Ground state of 12 particles with the Riesz repulsion 1/r² on a ring torus

12 identical classical particles lie on the torus (ρ − 1.5)² + z² = 1 (ρ is the distance from the z axis). Each of the 66 pairs adds v = 1/r², with r the straight-line distance. Enclose the lowest energy E₀ over all configurations.

Bounds are rounded outwards (lower ones down, upper ones up) after allowing for numerical error, which can move even a round value. Gaps come from the printed bounds.

The tangent in r² at r = 3.69 gives v ≥ 0.14688 − 0.0053938r² (rounded outwards). All points lie in a ball of squared radius 6.25, so Σ_pairs r² ≤ 900, and E₀ ≥ 4.83. A regular 12-gon at ρ = 2.5 has the distances 1.294, 2.5, 3.536, 4.33, 4.83, 5. Unrounded, they give v = 0.59713, 0.16000, 0.080000, 0.053333, 0.042872, 0.040000, so E₀ ≤ 11.45.

The best of 600 numerical descents (point group D6d), with its particles grouped by place on the meridian, and with distances and energies from the unrounded positions:
particles | ρ | z | azimuths φ (°) | nearest r | Σv within
6 | 2.164 | 0.748 | 0 60 120 180 240 300 | 1.869 | 1.86861
6 | 2.164 | −0.748 | 30 90 150 210 270 330 | 1.869 | 1.86861
Pairs between rows add 5.08001. The total, verified and rounded up, gives E₀ ≤ 8.8173.

Let K(x, x′) = Σ_m K_m(s, s′) cos m(φ − φ′), s being the place on the meridian. If each K_m is a positive semidefinite form in a few functions of s, then Σ_ij K, with i = j included, is a sum of squares. Subtracting it and sharing the one-body terms among the pairs gives E₀ ≥ 66 min [v − 2K(x, x′) + W(x) + W(x′)] with W = −K(x, x)/11. With functions adapted to the trial configuration above, a semidefinite program picks K at sampled positions, and the minimum is then bounded rigorously on small cells that cover all positions. Its dual, the relaxed optimum, is a pair distribution that no configuration need have. The table gives its (uncertified) particle count and mean z in zones cut midway between the rows above. Gaps are relative to 12a|v′(a)| = 6.86, with a = 1.87 the median nearest distance.
functions for m = 0, 1, … | relaxed optimum | lower bound | gap | seconds
4 1 1 | 6.03 at 0.3, 5.97 at −0.32 | 6.63 | 32% | 4.2
4 3 2 1 | 5.98 at 0.48, 6.02 at −0.48 | 8.022 | 12% | 5.8
6 5 3 2 2 1 | 6 at 0.73, 6 at −0.73 | 8.7867 | 0.45% | 9.3
8 7 5 4 4 3 2 1 1 | 6 at 0.75, 6 at −0.75 | 8.8148 | 0.036% | 12

A harmonic costs nothing on a thin ring where its own sum vanishes. On the trial's first row of 6, the unrounded angles give Σ_ij cos m(φ − φ′) = 0, 0, 0, 0, 0, 36, 0, 0 for m = 1 to 8. Most of the best kernel's gap of 0.0025 is lost in passing from sampled positions to whole cells.

In all, 8.8148 ≤ E₀ ≤ 8.8173, a gap of 0.036% against the tangent's 58%.